The mixture A₄B₃ in a one-dimensional trap, with contact forces

Four bosons A of mass 1 and three bosons B of mass 4 move in ℝ, each with p²/2m + ½mx² (ħ = ω = 1). A pair at distance r has V = 0.25δ(r) for AA, V = δ(r) for AB and V = 0.25δ(r) for BB. E is the ground-state energy.

Bounds, including those on the pairs' levels, are rounded outwards (lower ones down, upper ones up). The gap and its percentage come from the printed numbers.

The total mass is 4 + 12 = 16. Post's identity makes H − 1/2 a sum of pair terms ½wp² + ½kr² + V, with k = mm′/16 and w = (m + m′)²/(16mm′). For gδ(r) the lowest level is η√(wk), where 2Γ(¾ − η/2)/Γ(¼ − η/2) = −γ and γ = g/(w³k)^¼.
pair | number | k | w | √(wk) | γ | η | level ≥
AA | 6 | 1/16 | 1/4 | 0.1250 | 1.414 | 0.9874 | 0.1234
AB | 12 | 1/4 | 25/64 | 0.3125 | 2.862 | 1.1774 | 0.3679
BB | 3 | 1 | 1/4 | 0.5000 | 0.7071 | 0.8067 | 0.4033
So E ≥ 0.5 + 6 × 0.1234 + 12 × 0.3679 + 3 × 0.4033 = 6.8651.

The internal kinetic energy of A₄ and B₃ can be reshared, since any normalized mix of pᵢ − P/N, pⱼ − P′/N′ and two species' relative momentum is conjugate to r, with P and P′ their total momenta. A share s from N bosons of total mass M gives like pairs w = 4s/M, and n unlike pairs √w = Σ√(s(N − 1)²/Mn) + √((M + M′)²/16MM′n). A gives 0.18 (was 1/4) to AA and 0.82 (was 3/4) to AB; B gives 0.46 (was 1/4) to AB and 0.54 (was 3/4) to BB (20 ms to optimize).
pair | w, rounded down | √(wk) | γ | η | level ≥
AA | 0.18 × 1 ≥ 0.18000 | 0.1061 | 1.8093 | 1.0563 | 0.1120
AB | [√(0.82 × 3/16) + √(0.46 × 1/36) + √(1/36)]² ≥ 0.45133 | 0.3359 | 2.5683 | 1.1503 | 0.3863
BB | 0.54 × 1/3 ≥ 0.18000 | 0.4243 | 0.9047 | 0.8668 | 0.3677
Now E ≥ 0.5 + 6 × 0.1120 + 12 × 0.3863 + 3 × 0.3677 = 6.9107.

From above take exp(−½Σar²), with a = 0.053 for AA, 0.08 for AB and 0.79 for BB. A pair has ⟨r²⟩ = (1/2)R and ⟨δ⟩ = 1/√(πR), where R is its resistance in a network of conductances a. Modes within A have stiffness 4 × 0.053 + 3 × 0.08 = 0.452 and within B have stiffness 4 × 0.08 + 3 × 0.79 = 2.69. Energies are rounded up.
pair | R | (1/4)a(1/m + 1/m′) | (1/4)kR | ⟨V⟩ | all such pairs
AA | 2/0.452 ≈ 4.425 | 0.0265 | 0.0692 | 0.0671 | 0.9768
AB | (3/4)/0.452 + (2/3)/2.69 + 1/0.9600 ≈ 2.9488 | 0.0250 | 0.1843 | 0.3286 | 6.4548
BB | 2/2.69 ≈ 0.7435 | 0.0988 | 0.1859 | 0.1636 | 1.3449
With the centre of mass, E ≤ 9.2765.

So 6.9107 ≤ E ≤ 9.2765. The gap 2.3658 is 49% of the trial state's Σ|⟨V⟩| = 4.84, and resharing gained little. Gaussians of the unrounded widths overshoot the reshared levels by totals of 0.2068 for AA, 1.9784 for AB and 0.1270 for BB, leaving 0.0536 for the trial state's extra kinetic energy and rounding.

Changing only AB gives:
V for AB | A's share to AB | Post | reshared | upper
−δ(r) | 0.979 | −12.799 | −8.889 | −3.387
0.5δ(r) | 0.75 | 6.164 | 6.169 | 7.156
2δ(r) | 0.86 | 7.396 | 7.537 | 12.824